Anisotropic Rabi model: which of two sectors lies lower

A doublet (σz = ±1, σ₊ = σ₋† = |↑⟩⟨↓|) couples to an untruncated oscillator a. In units of a's quantum,
H = a†a + σz + 0.2(aσ₊ + a†σ₋) + (a†σ₊ + aσ₋).
E₁ is the lowest energy among the states that H connects to |0,↓⟩ (no quanta), and E₂ the same for |0,↑⟩. Enclose E₂ − E₁.

Bounds are rounded outwards (lower ones down, upper ones up), and pivots are rounded down. Gaps come from the printed numbers.

First sector. aσ₊ annihilates |0,↓⟩, and a†σ₊ and a†σ₋ alternately generate |0,↓⟩, |1,↑⟩, |2,↓⟩, |3,↑⟩, |4,↓⟩, …. In this chain d(n) = ⟨n|H|n⟩ and β(n) = ⟨n−1|H|n⟩², counting sites from 0.
|2j,↓⟩: d(2j) = 2j − 1, β(2j) = 0.04(2j).
|2j+1,↑⟩: d(2j+1) = (2j+1) + 1 = 2j + 2, β(2j+1) = 2j+1.
Thus d = −1, 2, 1, 4, 3, 6, 5, 8, … and β = 0, 1, 0.08, 3, 0.16, 5, 0.24, 7, ….

Second sector. aσ₋ annihilates |0,↑⟩, and a†σ₋ and a†σ₊ alternately generate |0,↑⟩, |1,↓⟩, |2,↑⟩, |3,↓⟩, |4,↑⟩, ….
|2j,↑⟩: d(2j) = 2j + 1, β(2j) = 2j.
|2j+1,↓⟩: d(2j+1) = (2j+1) − 1 = 2j, β(2j+1) = 0.04(2j+1).
Thus d = 1, 0, 3, 2, 5, 4, 7, 6, … and β = 0, 0.04, 2, 0.12, 4, 0.2, 6, 0.28, ….

In the first sector, ψ = (20, −6, 1) has Σψ² = 437 and Σdψ² = −400 + 72 + 1 = −327, and the links subtract 2(120√1 + 6√0.08) ≥ 243.39, so ⟨H⟩ ≤ (−327 − 243.39)/437 ≤ −1.305. For any weight q > 0, a link can lower the energy by at most qψ(n)² + (β/q)ψ(n−1)², by a completed square. So H ≥ diag R, with R(n) = d(n) − q(n) − β(n+1)/q(n+1) and q(0) = 0. In the second sector, q(2j) = 0.8(2j) and q(2j+1) = 0.4(2j+1) give
R(2j) = 2j + 1 − 0.8(2j) − 0.1 = 0.4j + 0.9,
R(2j+1) = 2j − 0.4(2j+1) − 1.25 = 1.2j − 1.65.
Beyond site 3, R(n) ≥ R(5) = 0.75 ≥ x = −0.597, so there the pivots of H − x, eliminated inwards by p(n) = d(n) − x − β(n+1)/p(n+1), are at least q(n). From q(4) = 3.2, rounding down:
p(3): 2.597 − 4/3.2 → 1.347
p(2): 3.597 − 0.12/1.347 → 3.507
p(1): 0.597 − 2/3.507 → 0.026
p(0): 1.597 − 0.04/0.026 → 0.058
All are positive, so E₂ ≥ −0.597 > −1.305 ≥ E₁.

Conversely, for E₂, ψ = (3, −20, 8, −1) has Σψ² = 474 and Σdψ² = 9 + 192 + 2 = 203, and the links subtract 2(60√0.04 + 160√2 + 8√0.12) ≥ 482.09, so ⟨H⟩ ≤ (203 − 482.09)/474 ≤ −0.588. For E₁, q(2j) = 0.5(2j) and q(2j+1) = 0.8(2j+1) give
R(2j) = 2j − 1 − 0.5(2j) − 1.25 = j − 2.25,
R(2j+1) = 2j + 2 − 0.8(2j+1) − 0.08 = 0.4j + 1.12.
Beyond site 3, R(n) ≥ R(4) = −0.25 ≥ x = −1.308, and from q(4) = 2:
p(3): 5.308 − 0.16/2 → 5.228
p(2): 2.308 − 3/5.228 → 1.734
p(1): 3.308 − 0.08/1.734 → 3.261
p(0): 0.308 − 1/3.261 → 0.001
Hence 0.708 ≤ E₂ − E₁ ≤ −0.588 + 1.308 = 0.72.

With more digits, and the two gaps' sum relative to the splitting of about 0.715:
last site kept | E₁ | E₂ | both gaps/splitting | decided | time
1 | [−1.3097, −1.3027] | [−1.27, −0.03] | 1.7 | yes | 6 ms
2 | [−1.3093, −1.3057] | [−0.597, −0.583] | 0.025 | yes | 5 ms
3 | [−1.306699, −1.306679] | [−0.5955, −0.5896] | 0.0083 | yes | 5 ms
4 | [−1.3066919, −1.3066880] | [−0.592069, −0.592008] | 9.1e-5 | yes | 6 ms
So 0.714619 ≤ E₂ − E₁ ≤ 0.714684 from the last row, against 1 without the coupling. The last row's upper states have ⟨a†a⟩ ≈ 0.0910 and ⟨σz⟩ ≈ −0.828, against ⟨a†a⟩ ≈ 1.13 and ⟨σz⟩ ≈ −0.700 (uncertified).

With the couplings scaled by λ:
λ | E₂ − E₁
0.25 | [0.977, 0.978]
0.5 | [0.914, 0.915]
0.75 | [0.822, 0.823]
1 | [0.714, 0.715]
1.25 | [0.597, 0.598]
1.5 | [0.474, 0.475]
2 | [0.230, 0.231]